The three lowest ³P° levels of Be²⁺, with all forces screened at κ = 0.05

Two electrons move in continuous space around a fixed nucleus of charge 4. In atomic units,
H = p₁²/2 + p₂²/2 − 4exp(−0.05r₁)/r₁ − 4exp(−0.05r₂)/r₂ + exp(−0.05r₁₂)/r₁₂.
The ³P° sector has L = 1, odd parity and antisymmetry in the positions of 1 and 2. Its continuum starts at E∞, the screened 1s energy of Be³⁺. Enclose its lowest levels E₁ ≤ E₂ ≤ E₃, relative to the binding energies Bₖ = E∞ − Eₖ, taking the bound on E₄ from a homotopy.

Bounds and the final ranges are rounded outwards (lower ends down, upper ends up), but Ritz values along the path to the nearest. Gaps, shortfalls and margins come from the printed numbers, unless stated otherwise.

The start. Dropping exp(−0.05r₁₂)/r₁₂ leaves H(0), two electrons in −4exp(−0.05r)/r. Counting nodes in interval arithmetic gives −7.80185964 ≤ E∞ ≤ −7.80185963. Every other orbital lies above −1.9, and twice that exceeds E∞, so below E∞ one electron stays in 1s. Screening raises a level by between 0 and 0.2:
orbital | Coulomb | screened ≥ | Coulomb + 0.2
2p | −2.00000 | −1.80611 | −1.80000
3p | −0.88889 | −0.70369 | −0.68889
4p | −0.50000 | −0.32615 | −0.30000
5p | −0.32000 | −0.15955 | −0.12000
6p | −0.22222 | −0.07672 | −0.02222
7p | −0.16327 | −0.03370 | 0.03673
8p | −0.12500 | −0.01195 | 0.07500
Adding E∞, the lowest ³P° levels of H(0) are at least −9.6080 (1s2p), −8.5056 (1s3p), −8.1281 (1s4p), −7.9615 (1s5p), −7.8786 (1s6p), −7.8356 (1s7p) and −7.8139 (1s8p).

The homotopy. H(t) = H(0) + t exp(−0.05r₁₂)/r₁₂ increases with t, so a lower bound on a level holds for all later t. Each step picks a t at which level j is still under the known bound ρ on level j + 1, and bounds level j by Temple's inequality, Eⱼ ≥ ⟨H⟩ − σ²/(ρ − ⟨H⟩), for a function of 147 terms with variance σ². It starts from H(0)'s level 6, and rounds each bound down:
t | known | ⟨H(t)⟩ | σ² | new
0.815 | E₆ ≥ −7.8356 | −7.83704 | 1.82e-6 | E₅ ≥ −7.8384
1 | E₅ ≥ −7.8384 | −7.87243 | 4.77e-6 | E₄ ≥ −7.8726
So the index falls from 6 to 4, and that level's Ritz value at t = 1 is −7.8724.

The lowest Ritz values along the path, in the homotopy's space of 147 terms:
t | E₁ | E₂ | E₃ | E₄ | E₅
0 | −9.6080 | −8.5055 | −8.1280 | −7.9614 | −7.8786
0.25 | −9.3992 | −8.4162 | −8.0821 | −7.9359 | −7.8641
0.5 | −9.2001 | −8.3322 | −8.0395 | −7.9126 | −7.8512
0.75 | −9.0110 | −8.2536 | −8.0002 | −7.8914 | −7.8398
1 | −8.8325 | −8.1806 | −7.9641 | −7.8724 | −7.8298

Temple and Lehmann. Take the bound on E₄ as ρ = −7.8726. No level lies between E₃ and ρ, so (H − E₃)(H + 7.8726) ≥ 0. Any ψ with ⟨H⟩ < −7.8726 and variance σ² then gives E₃ ≥ ⟨H⟩ − σ²/(−7.8726 − ⟨H⟩). Temple's bound uses the third Rayleigh–Ritz function, and Lehmann's the function that maximizes the right-hand side, among
ψ = [w₂P(Ω) + w₁P(Ω − 2)] exp(−4r₁ − 0.98r₂) + w₂P(Ω − 2) exp(−6r₁ − 6r₂) − (1 ↔ 2),
where wⱼ = xⱼ + iyⱼ, and each P(n) is any polynomial of degree n in r₁, r₂, r₁₂ (absent for n < 0). The table gives the Ritz upper bound, that function's variance, the two lower bounds, and the gap from Lehmann to Ritz.
Ω | terms | Ritz | σ² | Temple | Lehmann | gap/B₃ | seconds
1 | 4 | −0.41 | 27.9 | – | – | – | 0.07
2 | 12 | −7.8968 | 0.115 | −12.7 | −8.22 | 2.0 | 0.3
3 | 28 | −7.9552 | 0.0360 | −8.40 | −8.022 | 0.41 | 0.5
4 | 55 | −7.9631 | 0.00587 | −8.028 | −7.9691 | 0.037 | 0.9
5 | 96 | −7.96402 | 9.07e-4 | −7.9740 | −7.96482 | 0.0049 | 2
6 | 154 | −7.964118 | 1.04e-4 | −7.9653 | −7.964203 | 5.2e-4 | 5
Up to Ω = 1 the Ritz value exceeds −7.8726, so no lower bound is given. Interval arithmetic certifies −7.964203 ≤ E₃ ≤ −7.964118, and the upper bound gives the scale B₃ ≈ 0.1623.

A certificate of 10 terms:
ψ = (1 − 0.49r₂ + 0.047r₁₂ − 0.15r₂² − 0.016r₁₂² + 0.046r₂³ + 0.0024r₂r₁₂²) w₂ exp(−4r₁ − 0.98r₂) + (−0.046 + 0.019r₂) w₁ exp(−4r₁ − 0.98r₂) + (0.65r₁₂) w₂ exp(−6r₁ − 6r₂) − (1 ↔ 2)
has ⟨H⟩ ≈ −7.9528 and σ² ≈ 0.00660. Subtracting 0.00660/0.0802 gives E₃ ≥ −8.036, which is 0.44 B₃ short of the upper bound. Refitting without each term in turn, with unrounded coefficients, multiplies the shortfall by 2.1, 1.4, 1.2, 1.6, 1.2, 3.4, 1.2, 1.4, 1.2, 1.3.

Where the slack in E₃ is. By quadrature, each range of the larger distance holds these shares of the Ritz function's probability and variance:
max(r₁, r₂) | probability at Ω = 5 | σ² at Ω = 2 | σ² at Ω = 5
below 0.1 | < 0.1% | 1.7% | 24.8%
0.1 to 1 | 2.2% | 78.9% | 52.4%
1 to 8 | 47.7% | 17.0% | 18.8%
8 to 20 | 50.1% | 2.4% | 4.0%
above 20 | < 0.1% | < 0.1% | < 0.1%

Level 2. The lower bound on E₃, rounded down, now serves as ρ = −7.965, with
ψ = [w₂P(Ω) + w₁P(Ω − 2)] exp(−4r₁ − 1.3r₂) + w₂P(Ω − 2) exp(−6r₁ − 6r₂) − (1 ↔ 2).
Ω | terms | Ritz | σ² | Temple | Lehmann | gap/B₂ | seconds
1 | 4 | −8.116 | 0.0873 | −8.70 | −8.67 | 1.5 | 0.07
2 | 12 | −8.173 | 0.0342 | −8.34 | −8.231 | 0.15 | 0.3
3 | 28 | −8.1801 | 0.00365 | −8.198 | −8.1860 | 0.016 | 0.5
4 | 55 | −8.1805 | 5.47e-4 | −8.1831 | −8.1816 | 0.0029 | 0.9
5 | 96 | −8.18055 | 5.63e-5 | −8.18082 | −8.18068 | 3.4e-4 | 2
6 | 154 | −8.1805565 | 5.52e-6 | −8.180583 | −8.180571 | 3.8e-5 | 5
At Ω = 2, by the unrounded values, Lehmann gives up about 0.0031 in ⟨H⟩ to cut σ² from 0.0342 to 0.0123. So −8.180571 ≤ E₂ ≤ −8.1805565, and the upper bound gives the scale B₂ ≈ 0.3787.

A certificate of 9 terms:
ψ = (1 − 0.47r₂ + 0.12r₁₂ − 0.017r₁r₂ + 0.02r₁r₁₂ − 0.039r₁₂² − 0.035r₂³ − 0.00081r₁r₂r₁₂ + 0.0051r₂r₁₂²) w₂ exp(−4r₁ − 1.3r₂) − (1 ↔ 2)
has ⟨H⟩ ≈ −8.1790 and σ² ≈ 0.00573. Subtracting 0.00573/0.214 gives E₂ ≥ −8.206, which is 0.067 B₂ short of the upper bound. Refitted without each term in turn, the shortfall grows by factors of 7.8, 3.9, 2.3, 1.1, 1.1, 1.6, 11, 1.0, 1.2.

Uncertified moments of three trial functions for E₂, where a cusp is the mean logarithmic slope of ψ at contact:
function | Ritz, Ω = 2 | Lehmann, Ω = 2 | Ritz, Ω = 6
⟨r₁⟩ = ⟨r₂⟩ | 2.065 | 1.991 | 2.233
⟨r₁₂⟩ | 3.786 | 3.641 | 4.118
⟨1/r₁₂⟩ | 0.3505 | 0.3706 | 0.3261
cusp in r₁ (Kato's value: −4) | −4.005 | −4.000 | −4.000

Level 1. The lower bound on E₂, rounded down, now serves as ρ = −8.181, with
ψ = [w₂P(Ω) + w₁P(Ω − 2)] exp(−4r₁ − 2.5r₂) + w₂P(Ω − 2) exp(−6r₁ − 6r₂) − (1 ↔ 2).
Ω | terms | Ritz | σ² | Temple | Lehmann | gap/B₁ | seconds
0 | 1 | −8.46 | 1.31 | −13.2 | −13.2 | 4.6 | 0.04
1 | 4 | −8.77 | 0.285 | −9.26 | −8.98 | 0.20 | 0.07
2 | 12 | −8.826 | 0.0840 | −8.96 | −8.840 | 0.014 | 0.3
3 | 28 | −8.8320 | 0.0111 | −8.850 | −8.8332 | 0.0012 | 0.6
4 | 55 | −8.832467 | 8.92e-4 | −8.8339 | −8.832565 | 9.5e-5 | 1
5 | 96 | −8.832494 | 7.11e-5 | −8.83261 | −8.832507 | 1.3e-5 | 3
6 | 154 | −8.8324956 | 4.25e-6 | −8.8325022 | −8.8324970 | 1.4e-6 | 5
At Ω = 2, by the unrounded values, Lehmann gives up about 0.0085 in ⟨H⟩ to cut σ² from 0.0840 to 0.0140. So −8.8324970 ≤ E₁ ≤ −8.8324956, and the upper bound gives the scale B₁ ≈ 1.031.

A certificate of 8 terms:
ψ = (1 + 0.8r₂ + 0.24r₁₂ − 0.19r₁r₂ + 0.2r₁r₁₂ − 0.044r₁₂² + 0.37r₂³) w₂ exp(−4r₁ − 2.5r₂) + (0.03r₁₂) w₁ exp(−4r₁ − 2.5r₂) − (1 ↔ 2)
has ⟨H⟩ ≈ −8.83073 and σ² ≈ 0.00474. Subtracting 0.00474/0.64973 gives E₁ ≥ −8.8381, which is 0.0054 B₁ short of the upper bound. Refitted without each term in turn, the shortfall grows by factors of 74, 25, 4.9, 2.1, 2.2, 1.6, 25, 1.2.

What mattered for E₁. With the space at Ω = 5 restricted in one way at a time, the unrounded bounds lie this far from the unrounded Ritz value at Ω = 6, in units of B₁:
restriction | terms | Ritz above | Lehmann below
full space | 96 | 1.4e-6 | 1.0e-5
without exp(−6r₁ − 6r₂) | 76 | 6.6e-6 | 3.4e-5
no r₁₂ in P | 41 | 0.0016 | 0.033
even powers of r₁₂ in P | 60 | 1.1e-4 | 0.0095
P linear in r₁₂ | 68 | 1.9e-5 | 0.0011
P quadratic in r₁₂ | 84 | 1.9e-6 | 5.7e-5
only the factor w₂ | 76 | 2.2e-6 | 1.4e-5

What the starting level buys:
start at t = 0 | steps in t | E₄ ≥ | margin over E₃'s upper bound, in B₃
E₄ ≥ −7.9615 | none | −7.9615 | 0.016
E₅ ≥ −7.8786 | 0.89 | −7.8827 | 0.50
E₆ ≥ −7.8356 | 0.815, 1 | −7.8726 | 0.56
E₇ ≥ −7.8139 | 0.765, 1, 1 | −7.8726 | 0.56

What follows. One unit of energy is about 27.211 eV, and the approximate values come from the lower ends. The last 2 columns show how far each lower bound falls short of the best upper one, divided by that level's scale.
k | Bₖ | ≈ Bₖ in eV | H(0) | Lehmann
1 | 1.0306359 to 1.0306374 | 28.0 | 0.75 | 1.4e-6
2 | 0.3786968 to 0.3787114 | 10.3 | 0.86 | 3.8e-5
3 | 0.162258 to 0.162344 | 4.42 | 1.0 | 5.2e-4
The fourth ³P° level is bound by at most 0.071.